Flux 0 or π in the infinite-U Hubbard model on the zigzag ladder

Spin-½ electrons move on an infinite one-dimensional lattice, and the operators c are projected so that no site is doubly occupied. The bonds are of two types:
  α (first neighbours): j–(j+1), with t = 1
  β (second neighbours): j–(j+2), with t = 0.8
Each site has four bonds.

  H = −Σ_bonds t T_ij,

with T_ij = Σ_σ (c†_iσ c_jσ + h.c.) and n_i = n_i↑ + n_i↓. In a second model t has the opposite sign on j–(j+2), in every cell. Which has the lower ground-state energy per site e, at n = 1/4, 1/3, 1/2, 2/3 and 3/4 electrons per site?

Bounds are rounded outwards (lower ones down, upper ones up), and a tiny safety margin can shift even round values. Gaps come from the printed numbers.

Only the product of signs around a ring matters. The mean diagonal element of the k-th power of the matrix −t_ij sums closed walks of k steps. For k = 2 to 5 it is 3.28, −4.8, 23.8176 and −62.72 in the first model, and 3.28, 4.8, 23.8176 and 62.72 in the second, so rings of three sites tell them apart.

Lower bounds come from Anderson's argument. In a symmetry-averaged state equivalent terms have equal means, so one cell of H − μ Σ n_i has the same mean as any cluster operator h with the same total coefficient for each type of term. That mean is at least the lowest level of h over all particle numbers. In the second model the symmetries may change signs of c, so within a type a hopping on a reversed bond counts with a minus sign. The coefficients are optimized on the sites 0 1 2 3 4, and then on 0 1 2 3 4 5 6 7 8 9, there with T_ij and S_i·S_j allowed on further pairs (S_i the spin at i), in 8 s a point. Upper bounds are from matrix-product states of bond dimension up to 56. The gap between the two is given relative to the energy that the upper bound gains over uncorrelated sites, filled at random. These have energy 0.

For the first model at n = 1/2, with sites numbered from 1 as listed, the coefficients on five sites, at μ = 0.58, round to
  h = −0.28(T_12 + T_45)/2 − 0.72(T_23 + T_34)/2 − 0.69(T_13 + T_35)/2 − 0.11 T_24 − 0.17(n_1 + n_5)/2 − 0.28(n_2 + n_4)/2 − 0.13 n_3.
With 0, 1, 2, … electrons the lowest levels are about 0.00, −0.94, −1.336, −1.336, −1.23, −0.58. The proved minimum gives e ≥ −1.3365 + 0.58 × 0.5 = −1.0465. A separate certificate, not shown, has less rounded coefficients, and its own minimum over all particle numbers gives −1.0463.

For the second, the coefficients on five sites, at μ = −0.4, round to
  h = −0.29(T_12 + T_45)/2 − 0.71(T_23 + T_34)/2 + 0.49(T_13 + T_35)/2 + 0.31 T_24 − 0.09(n_1 + n_5)/2 + 0.25(n_2 + n_4)/2 + 0.24 n_3.
The levels are about 0.00, −0.33, −0.608, −0.608, −0.562, 0.40. The proved minimum gives e ≥ −0.6083 − 0.4 × 0.5 = −0.8083. A separate certificate with less rounded coefficients gives −0.8081.

The table's other lower bounds, including all those on 10 sites, come from separate certificates that are not shown. Unless stated otherwise, what follows uses the better lower bound in each row.
n | model | lower bound, 5 sites | lower bound, 10 sites | upper bound | gap
1/4 | first | −0.8206 | −0.7662 | −0.7441 | 3.0%
1/4 | second | −0.4783 | −0.4581 | −0.4412 | 3.8%
1/3 | first | −0.9740 | −0.8998 | −0.8731 | 3.1%
1/3 | second | −0.6376 | −0.5743 | −0.5556 | 3.4%
1/2 | first | −1.0463 | −0.9659 | −0.9362 | 3.2%
1/2 | second | −0.8081 | −0.7290 | −0.7079 | 3.0%
2/3 | first | −0.8712 | −0.8059 | −0.7808 | 3.2%
2/3 | second | −0.8441 | −0.7921 | −0.7718 | 2.6%
3/4 | first | −0.7214 | −0.6592 | −0.6375 | 3.4%
3/4 | second | −0.7842 | −0.7240 | −0.7047 | 2.7%

The second energy minus the first lies, at
  n = 1/4: between −0.4581 + 0.7441 = 0.286 and −0.4412 + 0.7662 = 0.325, so the first model is lower.
  n = 1/3: between −0.5743 + 0.8731 = 0.2988 and −0.5556 + 0.8998 = 0.3442, so the first model is lower.
  n = 1/2: between −0.7290 + 0.9362 = 0.2072 and −0.7079 + 0.9659 = 0.258, so the first model is lower.
  n = 2/3: between −0.7921 + 0.7808 = −0.0113 and −0.7718 + 0.8059 = 0.0341, so these bounds do not decide. The trial energies differ by 0.009.
  n = 3/4: between −0.7240 + 0.6375 = −0.0865 and −0.7047 + 0.6592 = −0.0455, so the second model is lower.
The 5-site bounds already decide n = 1/4, 1/3 and 1/2. By continuity the two energies cross between n = 1/2 and 3/4.